Relaxation rate of a facilitated spin chain

In equilibrium the sites of an infinite chain independently hold 0 or 1, with probabilities 1/3 and 2/3. Site i is redrawn at rate 1 if at least one of the sets {i − 1, i + 1}, {i − 1, i + 2} and {i + 1, i + 3} holds only 1's, and is frozen otherwise. Bound the generator's gap Δ.

All bounds are rounded outwards (lower ones down, upper ones up). The percentage width comes from the printed bounds, as does the percentage after “at least”, which is rounded down.

Minus the generator is H = Σhᵢ, where hᵢ = g(1 − average over site i), and the rate g depends on the context, which is written with a dot for that site. A site with 111 on its right is always mobile, so that string can spread to free any site, and only constants are invariant.

On 2 free sites (in parentheses) between fixed ones, the nonzero blocks of H are
0(00,01)101 (and 4 more with this spectrum): [[2,−2], [−1,1]]/3, eigenvalues 0, 1
0(00,01,10,11)111 (and 2 more with this spectrum): [[2,−2,0,0], [−1,3,0,−2], [0,0,2,−2], [0,−1,−1,2]]/3, characteristic polynomial x(x − 1)(3x² − 6x + 2), eigenvalues 0, (3 − √3)/3, 1, (3 + √3)/3
0(01,10,11)010 (and 4 more with this spectrum): [[2,0,−2], [0,2,−2], [−1,−1,2]]/3, eigenvalues 0, 2/3, 4/3
1(00,01,10,11)101 (and 1 more with this spectrum): [[4,−2,−2,0], [−1,3,0,−2], [−1,0,3,−2], [0,−1,−1,2]]/3, eigenvalues 0, 1 (×2), 2

On 3 free sites, the slowest blocks of H are
0(000,001,010,011,100,101,110,111)111 (and 1 more with this spectrum): [[2,−2,0,0,0,0,0,0], [−1,3,0,−2,0,0,0,0], [0,0,4,−2,0,0,−2,0], [0,−1,−1,4,0,0,0,−2], [0,0,0,0,4,−2,−2,0], [0,0,0,0,−1,3,0,−2], [0,0,−1,0,−1,0,4,−2], [0,0,0,−1,0,−1,−1,3]]/3, characteristic polynomial x(x − 1)(81x⁶ − 648x⁵ + 2043x⁴ − 3216x³ + 2622x² − 1020x + 140), eigenvalues 0, 0.286, 0.742, 1, 1.23, …
1(001,010,011,100,101,110,111)100: [[2,0,0,0,−2,0,0], [0,4,−2,0,0,−2,0], [0,−1,3,0,0,0,−2], [0,0,0,2,0,−2,0], [−1,0,0,0,3,0,−2], [0,−1,0,−1,0,4,−2], [0,0,−1,0,−1,−1,3]]/3, characteristic polynomial x(3x − 1)(x − 1)(3x − 4)(27x³ − 117x² + 150x − 52), eigenvalues 0, 1/3, 0.559, 1, 4/3, …

Upper bounds. A test function Σₓe^(ikx)uₓ gives Δ ≤ f/S, its Dirichlet form over its variance, per site. Below, [w] is 1 where the string w occurs and 0 elsewhere. For u = [000000] at k = 0, f sums probability × rate × |change|² over one direction of each move that contributes: 00000(1→0)101 8/19683 × 1/3 × 1; 00000(1→0)111 16/19683 × 1/3 × 1. S is the Fourier sum of the covariances at all distances, and both come from unrounded values. The best few distinct bounds from each length of string, with k the best multiple of π/2 or π/3 for each u:
u | mean | covariance at distance 0, 1, … | k | S | f | Δ ≤
[0] | 1/3 | 2/9 | 0 | 2/9 | 40/243 | 20/27
[00] | 1/9 | 8/81, 2/81 | 0 | 4/27 | 16/243 | 4/9
[01] | 2/9 | 14/81, −4/81 | π | 22/81 | 56/243 | 28/33
[000] | 1/27 | 26/729, 8/729, 2/729 | 0 | 46/729 | 8/729 | 4/23
[100] | 2/27 | 50/729, −4/729, −4/729 | π/2 | 58/729 | 40/729 | 20/29
[0000] | 1/81 | 80/6561, 26/6561, 8/6561, 2/6561 | 0 | 152/6561 | 8/2187 | 3/19
[00000] | 1/243 | 242/59049, 80/59049, 26/59049, 8/59049, … | 0 | 158/19683 | 8/6561 | 12/79
[000000] | 1/729 | 0.00137, 0.000455, 80/531441, 26/531441, … | 0 | 1444/531441 | 8/19683 | 54/361
Optimizing u on 2, 3, 7, 9 sites (2, 4, 64, 256 parameters, 0.2 s) gives Δ ≤ 4/9, 0.167, 0.0837, 0.0725 at k = 0.

Lower bounds. Let εₘ be the least nonzero level of m consecutive terms with the worst fixed boundary. Terms more than 3 apart commute, so their products are ≥ 0, and ‖h‖ ≤ 1. Squaring the block and adding its translates, as Knabe did, then gives Δ ≥ (mεₘ − 3²)/(m − 3), which no length below makes positive. More flexibly, a semidefinite program makes Σᵢⱼhᵢhⱼ/(m − |i − j|) − γΣhᵢ/m + Y⊗1 − 1⊗Y ≥ 0 on the block, where Y acts on the excited states of m − 1 terms, within each class of strings that they connect. Over all translates Y cancels and only distant products are missing, so H² ≥ γH and Δ ≥ γ.
m | largest matrix | εₘ ≥ | that boundary | unknowns in Y | γ | seconds
4 | 16 | 0.1955 | 0…111 | 236 | fails (≈ −0.16) | 0.08
5 | 32 | 0.1427 | 0…111 | 1062 | 0.00519 | 0.5
6 | 64 | 0.1147 | 0…111 | 4428 | 0.0363 | 14
7 | 128 | 0.0979 | 0…111 | – | not run | 0.07
8 | 256 | 0.0871 | 0…111 | – | not run | 0.3

What mattered at m = 5. Each version of that inequality is limited by a worst block state (uncertified), whose products at distance 0, 1, … add up to about the best γ, in units of its energy. With Y = 0 it has 30, 30, 4, 21, 15% of its energy on successive terms, whereas Y forces equal shares.
version | % of its energy in the leading contexts | products by distance | γ
Y = 0 | 0·111: 60, 1·111: 23, 0·101: 12, 1·011: 4, the rest: 1 | 1.000, −0.452, 0.083, −1.196, 0.026 | none
no products beyond distance 3 | 0·111: 56, 0·101: 12, 1·011: 10, 1·111: 9, the rest: 13 | 1.000, −0.515, −0.081, −0.497 | none
full | 0·111: 63, 0·101: 11, 1·011: 10, 1·111: 7, the rest: 9 | 1.0000, −0.5238, −0.0671, −0.4399, 0.0361 | 0.00519

So 0.0363 ≤ Δ ≤ 0.0725, a width of 50% of the upper bound. The level ε₈ exceeds Δ by at least 20%.